The one-dimensional soft-Coulomb model of [Li–H]²⁺

Two electrons on a continuous line repel by w(r) = 1/√(r² + 1), in atomic units. Fixed nuclei of charges 3 and 1 at x = −2.5 and 2.5 attract each with v(x) = −3/√((x + 2.5)² + 1) − 1/√((x − 2.5)² + 1). E is the lowest singlet, and E′ the lowest triplet. Nuclear repulsion is not included.

Bounds, including those on v, orbital energies and Onsager's cost, are rounded outwards (lower ones down, upper ones up). Gaps and the percentage recovered come from the printed numbers.

Cutting the line at ±11 with Neumann conditions can only lower E, and v ≥ −0.425 outside. With one or two electrons out there, their repulsion dropped and the rest bounded as below, the energy is at least −2.537 − 0.425 = −2.962 or −2 × 0.425 = −0.850. So a lower bound for |x| < 11 holds on the whole line, up to −2.962.

At the nuclei, v(−2.5) = −3 − 1/√26 = −3.196 and v(2.5) = −3/√26 − 1 = −1.588. Inside the cuts, orbitals 1 to 6 have energies of at least −2.537, −1.591, −1.307, −1.044, −0.774, −0.594. Dropping w gives E ≥ −2 × 2.537 = −5.074.

Onsager: w is positive definite, so the two electrons with countercharges 1.6 and 0.1 at −2.5 and 2.5 have energy ≥ 0, self-terms included. In place of their repulsion, v becomes −1.4/√((x + 2.5)² + 1) − 0.9/√((x − 2.5)² + 1), at a cost of ½(2 + 1.6² + 0.1²)w(0) + 0.16w(5) ≤ 2.317. The new levels inside the cuts give E ≥ −2 × 1.176 − 2.317 = −4.669, recovering 52% of w's effect (about 0.774).

A preliminary trial state gives E ≤ −4.29. Bazley's inequality w ≥ P[P(w + c)⁻¹P]⁻¹P − c holds for any projection P and shift c > 0. If P keeps the orbital products with energy under the cutoff −4.29 + c, all others stay at or above −4.29, and a finite matrix gives the bound. For the orbitals (1,1) alone, ⟨w⟩ ≈ 0.792 would become 1/0.9466 − 0.3 ≈ 0.756 at c = 0.3. The cutoff −3.99 keeps (1,1) and (1,2), where 1/(w + 0.3) ≈ [[0.947, −0.019], [−0.019, 1.092]]. From unrounded entries and orbital energies, H becomes [[−4.316, 0.018], [0.018, −3.510]], which gives −4.317. The best trial state's main configurations in the first eight orbitals have these uncertified weights.
orbitals | energy | in that matrix's lowest state | in the best trial state
(1,1) | −2 × 2.537 = −5.074 | 0.9995 | 0.9869
(1,4) | −2.537 − 1.044 = −3.581 | left out | 0.0051
(2,2) | −2 × 1.591 = −3.182 | left out | 0.0030
(1,3) | −2.537 − 1.307 = −3.844 | left out | 0.0024
(1,2) | −2.537 − 1.591 = −4.128 | 0.0005 | 0.0006
(1,6) | −2.537 − 0.594 = −3.131 | left out | 0.0004
(2,3) | −1.591 − 1.307 = −2.898 | left out | 0.0003
all others | – | under 0.0005 | 0.0013

Rayleigh–Ritz with walls at ±11 gives upper bounds, and gaps are relative to w's effect, 0.774.
c | cutoff | Neumann states | lower | upper | gap | time
0.3 | −3.99 | 2 | −4.317 | −4.281 | 4.7% | 20 ms
1 | −3.29 | 5 | −4.304 | −4.290 | 1.8% | 20 ms
2 | −2.29 | 18 | −4.3007 | −4.2984 | 0.30% | 30 ms
3 | −1.29 | 44 | −4.30015 | −4.29931 | 0.11% | 30 ms
5 | 0.71 | 127 | −4.29996 | −4.29977 | 0.025% | 40 ms
10 | 5.71 | 329 | −4.299913 | −4.299898 | 0.0019% | 0.11 s
At the fixed cutoff 0.71, c = 0.25 gives −4.301046, c = 2.5 gives −4.300104, c = 5 gives −4.299956 and c = 5.5 gives only the omitted states' 0.71 − 5.5 = −4.79. Altogether −4.299913 ≤ E ≤ −4.299898.

The same method encloses the other state.
state | bound without w (inside the cuts) | main orbitals and weight | lower | upper | minus E
lowest triplet | −4.128 | (1,2), 67% | −3.6768075 | −3.6768031 | [0.6230905, 0.6231099]

Moving the two nuclei gives:
distance | nuclear repulsion | that plus E | E′ − E
4 | 3w(4) = 0.7276 | [−3.67804, −3.67802] | [0.56619, 0.56621]
4.5 | 3w(4.5) = 0.6508 | [−3.69569, −3.69567] | [0.59454, 0.59457]
5 | 3w(5) = 0.5883484 | [−3.711565, −3.711549] | [0.6230905, 0.6231099]
5.5 | 3w(5.5) = 0.5367 | [−3.72562, −3.72560] | [0.64880, 0.64882]
6.5 | 3w(6.5) = 0.4562 | [−3.74882, −3.74879] | [0.68517, 0.68522]
The total falls at each step outwards.